One electron on the bare nuclei of C₂H₂Cl₂ (SMILES Cl/C=C/Cl)

The 6 nuclei of C₂H₂Cl₂ are fixed by this idealized Z-matrix, in bohr and degrees:
Cl1
C2 Cl1 3.25
C3 C2 2.5 Cl1 123
Cl4 C3 3.25 C2 123 Cl1 180
H5 C2 2.05 Cl1 113 C3 180
H6 C3 2.05 C2 125 Cl1 0
One nonrelativistic electron in ℝ³ has H = −½Δ − Σ Zᵢ/rᵢ in atomic units. We enclose the deepest levels of this ion, C₂H₂Cl₂⁴⁷⁺.

Bounds are rounded outwards (lower ones down, upper ones up). Percentages come from the printed numbers.

Near a nucleus Z, the other 5 attract by Φ + U₁ + U₂ + …, where the multipole Uₗ has the angular mean square (Mₗrˡ)²/(2l+1), so M₁ is the field. Its 1s level should be near e = −Z²/2 − Φ. Distances are shown rounded, but all sums use them unrounded.
Cl1: Φ = 6/3.25 + 6/5.07 + 17/8.14 + 1/4.47 + 1/5.55 ≈ 5.524, so e ≈ −150.024. The fields, 0.57 from C2, 0.26 from Cl4, 0.23 from C3, 0.050 from H5 and 1 more, combine to M₁ = 1.11; M₂ = 0.251 and M₃ = 0.063.
Cl4: Φ = 17/8.14 + 6/5.07 + 6/3.25 + 1/5.51 + 1/4.44 ≈ 5.526, so e ≈ −150.026. The fields, 0.57 from C3, 0.26 from Cl1, 0.23 from C2, 0.051 from H6 and 1 more, combine to M₁ = 1.11; M₂ = 0.251 and M₃ = 0.063.

Cutting space into disjoint balls and their exterior, with Neumann conditions, lowers every level. For a nucleus alone in a ball of radius d, the slopes of hydrogen's regular s and p solutions at Zd give floors, in units of Z²: Cl (d = 0.9) has its first two levels above −0.501×289 and −0.126×289; C (d = 0.7) has no level under −0.522×36; H (d = 0.5) has no level under −3.056. In Cl1's ball the others attract by at most Σ Z/(distance − 0.9) ≈ 6/2.35 + 6/4.17 + 17/7.24 + 1/3.57 + 1/4.65, which rounds up to 6.9. The exterior's potential is harmonic, so it is lowest on some ball's surface. For each ball, here are that attraction, the floors under its first two levels, and the floor under the potential on its surface.
ball | others | first | second | surface
Cl1, Cl4 | 6.9 | −151.7 | −43.4 | −25.8
C2, C3 | 15.0 | −33.8 | – | −23.6
H5 (the worst H) | 13.5 | −16.6 | – | −15.5
So at most 2 levels lie under ρ = −43.4, set by Cl1's second level, and the ground energy is at least −151.7, against −1152 for the united atom. The balls tried give no ρ a full hartree above the 1s levels of C, so those aren't enclosed.

With that count, Temple's lower bound lies about σ²/(−43.4 − e) under the energy of a trial function with variance σ². A plain 1s has σ² ≈ M₁²/Z² + 9M₂²/2Z⁴ + 45M₃²/Z⁶. The factor 1 + Σ Uₗ(1/(lZ²) + r/((l+1)Z)), over l ≤ L, cancels those multipoles and gains about 9M₁²/4Z⁴ + 15M₂²/2Z⁶ + 525M₃²/8Z⁸.
Cl1: σ² ≈ 1.11²/289 + 0.251²/18560 + 0.063²/536390 ≈ 0.0043, and with every remainder bounded it is at most 0.0043, costing 0.0043/107 = 4.0×10⁻⁵. Polarizing gains 3.3×10⁻⁵ + 2.0×10⁻⁸ + 3.7×10⁻¹¹, and leaves σ² ≤ 3.7×10⁻⁶, 1.7×10⁻⁸, 8.0×10⁻⁹ for L = 1, 2, 3.
Cl4: σ² ≈ 1.11²/289 + 0.251²/18560 + 0.063²/536390 ≈ 0.0043, and with every remainder bounded it is at most 0.0043, costing 0.0043/107 = 4.0×10⁻⁵. Polarizing gains 3.3×10⁻⁵ + 2.0×10⁻⁸ + 3.7×10⁻¹¹, and leaves σ² ≤ 3.7×10⁻⁶, 1.7×10⁻⁸, 8.0×10⁻⁹ for L = 1, 2, 3.

Lehmann's method treats the 2 functions together: if (H−λ)(H−ρ) is negative on the span of m of them, m levels lie between λ and ρ. Terms between sites are bounded by Cauchy–Schwarz. This and Ritz's upper bounds take 0.2 s of interval arithmetic. The table has each level's enclosure without polarization, its widths before rounding as L grows, and the best enclosure.
level | near | L=0 | widths at L=1, 2, 3 | best | width/Φ
1 | Cl4 | [−150.026352, −150.026310] | 3×10⁻⁸, 2×10⁻¹⁰, 8×10⁻¹¹ | [−150.026344098, −150.026344097] | 2×10⁻⁸%
2 | Cl1 | [−150.024066, −150.024025] | 3×10⁻⁸, 2×10⁻¹⁰, 8×10⁻¹¹ | [−150.024058935, −150.024058934] | 2×10⁻⁸%

Only the rounding of the Z-matrix makes Φ differ within {Cl1, Cl4}, which symmetry would make equivalent. To more digits Cl4's e is in [−150.0263109, −150.0263108], so level 1 lies between 3.31×10⁻⁵ and 3.33×10⁻⁵ below it. The balls' −151.7 was 1.1% too low.